Bounds from concavity in the Hubbard model on the kagome lattice at n = 1

Spin-½ electrons move on an infinite two-dimensional lattice with sites A, B and C in each cell. Each cell's bonds, with the far end's cell offset in brackets, are A–B, A–C, B–C, B–A(1,0), C–A(0,1), B–C(1,−1). Each site has four bonds.

  H = −Σ_bonds t T_ij + Σ_sites U d_i,

with T_ij = Σ_σ (c†_iσ c_jσ + h.c.), n_i = n_i↑ + n_i↓ and d_i = n_i↑ n_i↓. Here t = 1 and U = 1. There is n = 1 electron per site, and e is the ground-state energy per site. What do energy bounds at other values of U prove about w = ⟨∂H/∂U⟩ per site, in any ground state at U = 1?

Bounds on e and w are rounded outwards (lower ones down, upper ones up), and a tiny safety margin can shift even round values. Gaps come from the printed numbers.

Here w = ⟨d_i⟩, averaged over equivalent terms. The ground state at U = 1 is a trial state at any other U, so e(U) ≤ e(1) + (U − 1)w. A lower bound at a larger U therefore limits w from below, and one at a smaller U from above.

Lower bounds come from Anderson's argument. In a symmetry-averaged state equivalent terms have equal means, so one cell of H − μ Σ n_i has the same mean as any cluster operator h with the same total coefficient for each type of term. That mean is at least the lowest level of h over all particle numbers. All sites are equivalent. The coefficients are optimized on the sites A00 B00 C00 A01, and then on A01 B01 C01 A02 C10 A11 B11 C11, in 14 s a point. Sites are named by position, so B10 is site B of cell (1,0). Upper bounds are from mean-field states or strips in matrix-product states of bond dimension up to 64. The gap between the two is given relative to the energy that the upper bound gains over uncorrelated sites, filled at random so as to minimize just the on-site terms. These have energy 0.

At U = 1, with sites numbered from 1 as listed, the coefficients on four sites, at μ = 2.33, round to
  h = −1.98 T_12 − 3.99(T_13 + T_23)/2 − 0.03 T_34 + 1.95(d_1 + d_2)/2 + 1.07 d_3 − 0.02 d_4 − 4.63(n_1 + n_2)/2 − 2.37 n_3 + 0.01 n_4.
With 0, 1, 2, … electrons the lowest levels are about 0.00, −6.31, −12.310, −12.340, −12.348, −12.349, −12.308, −11.67, −10.98. The proved minimum gives e ≥ [−12.3495 + 2.33 × 3]/3 ≥ −1.787. A separate certificate, not shown, has less rounded coefficients, and its own minimum over all particle numbers gives −1.785.

At U = 2, the coefficients on four sites, at μ = 2.65, round to
  h = −1.93 T_12 − 3.97(T_13 + T_23)/2 − 0.1 T_34 + 3.81(d_1 + d_2)/2 + 2.23 d_3 − 0.04 d_4 − 5.22(n_1 + n_2)/2 − 2.78 n_3 + 0.05 n_4.
The levels are about 0.00, −6.60, −12.60, −12.703, −12.706, −12.705, −12.53, −11.31, −9.90. The proved minimum gives e ≥ [−12.7064 + 2.65 × 3]/3 ≥ −1.586.

The table's other lower bounds, including all those on 8 sites, come from separate certificates that are not shown. Unless stated otherwise, what follows uses the better lower bound in each row.
U | lower bound, 4 sites | lower bound, 8 sites | upper bound | gap
0 | −2.001 | −1.957 | – | –
0.25 | −1.945 | −1.896 | – | –
0.5 | −1.891 | −1.837 | −1.603 | 15%
0.75 | −1.838 | −1.780 | – | –
1 | −1.785 | −1.724 | −1.478 | 17%
1.5 | −1.683 | −1.616 | – | –
2 | −1.586 | −1.511 | −1.228 | 23%
3 | −1.404 | −1.314 | – | –
4 | −1.243 | −1.135 | – | –

The chords from U = 1 are:
  to 0: w ≤ (−1.478 + 1.957) ≤ 0.479
  to 0.25: w ≤ (−1.478 + 1.896)/0.75 ≤ 0.558
  to 0.5: w ≤ (−1.478 + 1.837)/0.5 ≤ 0.718
  to 0.75: w ≤ (−1.478 + 1.780)/0.25 ≤ 1.208
  to 1.5: w ≥ (−1.616 + 1.478)/0.5 ≥ −0.276
  to 2: w ≥ (−1.511 + 1.478) ≥ −0.033
  to 3: w ≥ (−1.314 + 1.478)/2 ≥ 0.082
  to 4: w ≥ (−1.135 + 1.478)/3 ≥ 0.114
So 0.114 ≤ w ≤ 0.479, from U = 4 and 0. The trial state has 0.250 (uncertified). With four sites the range is 0.078 to 0.523. The short chord to 1.5 is not the best, and over so small a step the gap 0.246 amounts to 0.49 in w.

At U = 0.5 the best chords go to 4 and 0: w ≥ (−1.135 + 1.603)/3.5 ≥ 0.133 and w ≤ (−1.603 + 1.957)/0.5 ≤ 0.708, against 0.250 in the trial state.
At U = 2 the best chords go to 4 and 0: w ≥ (−1.135 + 1.228)/2 ≥ 0.046 and w ≤ (−1.228 + 1.957)/2 ≤ 0.365, against 0.250 in the trial state.
These two ranges overlap, so they do not prove that w changes at all. Concavity also fills in the table: e(1.25) is at least the average of −1.724 and −1.616, so at least −1.670, and at most −1.478 + 0.25 × (0.479) ≤ −1.358.